A particle in a polyiamond of eleven triangles

▼A ▲B ·· ▲C ▼D ▲E
▲F ▼G ▲H ▼I ▲J ▼K

These equilateral triangles of side 1 are joined along their common edges. Bound the lowest eigenvalue λ₁ of the continuum −∇² with hard walls. How much must be known about the higher levels?

Bounds are rounded outwards (lower ones down, upper ones up), and the tabulated levels μ are rounded down and Ritz values up. Gaps come from the printed bounds.

The area is 11√3/4, so Faber–Krahn gives λ₁ ≥ 3.814. Along the three lattice directions, chord lengths ℓ are at most (3, 2, 2) in G, H, I, J and K; (2, 2, 2) in C, D and E; (3, 2, 1) in F. Each chord costs at least π²/ℓ², |∇ψ|² is 2/3 of the three squared derivatives' sum, and no triangle, listed or not, has a smaller Σ1/ℓ² than the first, so λ₁ ≥ (2π²/3)(1/9 + 1/4 + 1/4) ≥ 4.020.

Crouzeix–Raviart functions are linear on each triangle and match only at edge midpoints. Their lowest level μ obeys μu = 16u − 4s, where s sums u over the other edges of an edge's two triangles. By Collatz–Wielandt, the largest s/u for any positive u on the 11 inner edges bounds μ from below:

edge | u | s | s/u ≤
AB | 7 | 18 | 2.572
BG | 18 | 7 + 16 + 24 = 47 | 2.612
CD | 13 | 26 + 8 = 34 | 2.616
CI | 26 | 13 + 29 + 26 = 68 | 2.616
DE | 8 | 13 + 8 = 21 | 2.625
EK | 8 | 8 + 13 = 21 | 2.625
FG | 16 | 18 + 24 = 42 | 2.625
GH | 24 | 18 + 16 + 29 = 63 | 2.625
HI | 29 | 26 + 24 + 26 = 76 | 2.621
IJ | 26 | 26 + 29 + 13 = 68 | 2.616
JK | 13 | 8 + 26 = 34 | 2.616

So μ ≥ 16 − 4×21/8 = 11/2, from DE, EK, FG and GH. Liu's bound 1/λ₁ ≤ 1/μ + (0.1893h)² allows for what such functions miss on triangles of side h. With h = 1 it gives λ₁ ≥ 4.594. From above, take a continuous piecewise linear ψ with these values on the lattice with h = 1/2, where dots lie on the wall:

 ·   ·   ·       ·   ·   ·
   ·   0   ·   ·  12  11   ·
     ·   1   ·  14  20  11   ·
   ·   1   3   8  14  12   ·
 ·   ·   ·   ·   ·   ·   ·

With Σψ² = 1397 and Σψψ′ = 2652 over neighbouring pairs, λ₁ ≤ 32(4191 − 2652)/(4191 + 2652) ≤ 7.197. On finer meshes, the same two methods give:

h | edges | μ | lower | upper | gap/upper | time
1/2 | 55 | 6.164 | 5.841 | 7.190 | 19% | 7 ms
1/4 | 242 | 6.3609 | 6.271 | 6.682 | 6.2% | 20 ms
1/8 | 1012 | 6.4296 | 6.406 | 6.534 | 2.0% | 20 ms
1/16 | 4136 | 6.453 | 6.447 | 6.490 | 0.66% | 0.1 s (also bounding λ₂ to λ₅)

The finest mesh also proves λ₂ ≥ ρ = 10.6. For a normalized trial state u of energy Λ < ρ and a field σ with div σ = −Λu, let η² = ∫|σ − ∇u|². Lehmann–Goerisch gives 1/λ₁ ≤ 1/Λ + ρη²/(Λ²(ρ − Λ)).

degree | triangles | η² | lower | upper Λ | gap/upper | time
2 | 44 | 0.068 | 6.35 | 6.53 | 2.8% | 7 ms
4 | 44 | 0.0121 | 6.444 | 6.4759 | 0.49% | 9 ms
2 | 100, graded | 0.019 | 6.438 | 6.487 | 0.76% | 10 ms
4 | 156, graded | 6.5×10⁻⁵ | 6.46812 | 6.468296 | 0.0027% | 20 ms

Keep degree 4 without grading, whose lowest Ritz values are 6.476, 10.77, 14.90 and 18.02. With n states, ρ must bound level n + 1 and exceed the n-th of these.

n | source of ρ | ρ | λ₁ ≥ | gap/6.476
1 | two equal discs (Krahn–Szegő) | 7.62 | 6.396 | 1.2%
1 | h = 1/2 | 8.59 | 6.427 | 0.76%
1 | h = 1/4 | 9.97 | 6.441 | 0.54%
1 | h = 1/16 | 10.6 | 6.444 | 0.49%
2 | h = 1/16 | 14.8 | 6.453 | 0.36%
4 | h = 1/16 | 20.8 | 6.457 | 0.29%